Intermediate Hamiltonians for a potential that changes its power

In the continuum in three dimensions, H = −∇² + V(r) (ħ = 1, mass ½), with V(r) = 0.5(1 + r²)^(3/2). Bound the lowest level E with ℓ = 0 and with ℓ = 1, by splitting off a solvable harmonic Hamiltonian H₀ and projecting the rest on N functions. Errors, in brackets, are relative to the kinetic energy.

Bounds are rounded outwards (lower ones down, upper ones up). Errors come from the printed numbers.

Write H = H₀ + W with W > 0. By Cauchy–Schwarz, W ≥ Σ|i⟩(B⁻¹)ᵢⱼ⟨j| for any N functions, where Bᵢⱼ = ⟨i|1/W|j⟩. Bazley takes H₀'s lowest eigenstates, so the levels are bounded below by those of an N×N matrix, but capped at the first level of H₀ that is left out. Ritz's upper bound uses ⟨i|W|j⟩ in place of B⁻¹. Integrals and eigenvalues are enclosed in interval arithmetic, and errors are measured from the middle of a validated node count's interval. The tables give that matrix's lowest eigenvalue (the lower end of its enclosure), the cap, and the resulting bounds.

For ℓ = 0, 3.59968174 < E < 3.59968175, with a kinetic energy near 1.71, and the next level is between 8.483329 and 8.483330, with a kinetic energy near 4.54. The base potential r² − 0.1 leaves W = 0.1 − r² + 0.5(1 + r²)^(3/2). H₀'s levels begin 2.9, 6.9 and 10.9, and its first two reduced radial functions are r e^(−r²/2) and (1 − 2r²/3)r e^(−r²/2). In the first, ⟨1/W⟩ ≈ 1.603335, whose inverse 0.623700 replaces ⟨W⟩ ≈ 0.740981. For N = 2, with normalized functions, B ≈ [[1.603335, 0.4114167], [0.4114167, 0.9480199]] and B⁻¹ ≈ [[0.701858, −0.304588], [−0.304588, 1.18701]].
N | matrix's lowest | cap | lower | Ritz | lower, next level
1 | 3.5237 | 6.9 | 3.523 (4.5%) | 3.641 (2.4%) | 6.90 (35%)
2 | 3.5813 | 10.9 | 3.581 (1.1%) | 3.6018 (0.12%) | 8.10 (8.4%)
3 | 3.59547 | 14.9 | 3.5954 (0.25%) | 3.60045 (0.045%) | 8.463 (0.45%)
4 | 3.599490 | 18.9 | 3.59949 (0.011%) | 3.599731 (0.0029%) | 8.463 (0.45%)
6 | 3.599681502 | 26.9 | 3.59968150 (0.000014%) | 3.599681783 (2.2×10⁻⁶%) | 8.48311 (0.0048%)

Lowering the base to r² − 6.1 makes W more nearly constant, but lowers the caps. In its lowest state, ⟨1/W⟩ ≈ 0.149009, whose inverse 6.71100 replaces ⟨W⟩ ≈ 6.74098. For N = 2, with normalized functions, B ≈ [[0.14900906, 0.0080187310], [0.0080187310, 0.13040152]] and B⁻¹ ≈ [[6.733283, −0.4140472], [−0.4140472, 7.694083]].
N | matrix's lowest | cap | lower | Ritz | lower, next level
1 | 3.6110 | 0.9 | 0.90 (158%) | 3.641 (2.4%) | 0.90 (167%)
2 | 3.598962 | 4.9 | 3.59896 (0.042%) | 3.6018 (0.12%) | 4.90 (79%)
3 | 3.599240 | 8.9 | 3.59924 (0.026%) | 3.60045 (0.045%) | 8.4814 (0.043%)
4 | 3.5996452 | 12.9 | 3.599645 (0.0021%) | 3.599731 (0.0029%) | 8.4815 (0.040%)
6 | 3.5996816782 | 20.9 | 3.599681678 (3.9×10⁻⁶%) | 3.599681783 (2.2×10⁻⁶%) | 8.483275 (0.0012%)
The cap sets the lower bound on E at N = 1.
The lowered base gives the better lower bound on E at N = 2, 3, 4 and 6.

For ℓ = 1, 5.87662723 < E < 5.87662724, with a kinetic energy near 3.01, and the next level is between 11.068527 and 11.068528, with a kinetic energy near 6.04. With the base r² − 0.1, H₀'s levels begin 4.9, 8.9 and 12.9, and its first two reduced radial functions are r²e^(−r²/2) and (1 − 2r²/5)r²e^(−r²/2). In the first, ⟨1/W⟩ ≈ 1.267414, whose inverse 0.789008 replaces ⟨W⟩ ≈ 1.11156. For N = 2, with normalized functions, B ≈ [[1.267414, 0.5206847], [0.5206847, 0.8562410]] and B⁻¹ ≈ [[1.05176, −0.639584], [−0.639584, 1.55683]].
N | matrix's lowest | cap | lower | Ritz | lower, next level
1 | 5.689 | 8.9 | 5.68 (6.5%) | 6.02 (4.8%) | 8.90 (36%)
2 | 5.8627 | 12.9 | 5.862 (0.49%) | 5.8780 (0.046%) | 10.54 (8.8%)
3 | 5.86853 | 16.9 | 5.8685 (0.27%) | 5.8780 (0.046%) | 11.029 (0.65%)
4 | 5.875833 | 20.9 | 5.87583 (0.026%) | 5.87682 (0.0064%) | 11.046 (0.37%)
6 | 5.876627024 | 28.9 | 5.87662702 (7.1×10⁻⁶%) | 5.876627269 (1.1×10⁻⁶%) | 11.06770 (0.014%)

Lowering the base to r² − 6.1 makes W more nearly constant, but lowers the caps. In its lowest state, ⟨1/W⟩ ≈ 0.1424618, whose inverse 7.01943 replaces ⟨W⟩ ≈ 7.11156. For N = 2, with normalized functions, B ≈ [[0.142461793, 0.0138388673], [0.0138388673, 0.121088065]] and B⁻¹ ≈ [[7.0982305, −0.81123990], [−0.81123990, 8.3511669]].
N | matrix's lowest | cap | lower | Ritz | lower, next level
1 | 5.9194 | 2.9 | 2.90 (99%) | 6.02 (4.8%) | 2.90 (135%)
2 | 5.8757998 | 6.9 | 5.87579 (0.028%) | 5.8780 (0.046%) | 6.90 (69%)
3 | 5.875824 | 10.9 | 5.87582 (0.027%) | 5.8780 (0.046%) | 10.90 (2.8%)
4 | 5.876486 | 14.9 | 5.87648 (0.0049%) | 5.87682 (0.0064%) | 11.0667 (0.030%)
6 | 5.8766271843 | 22.9 | 5.876627184 (1.7×10⁻⁶%) | 5.876627269 (1.1×10⁻⁶%) | 11.06834 (0.0031%)
The cap sets the lower bound on E at N = 1.
The lowered base gives the better lower bound on E at N = 2, 3, 4 and 6.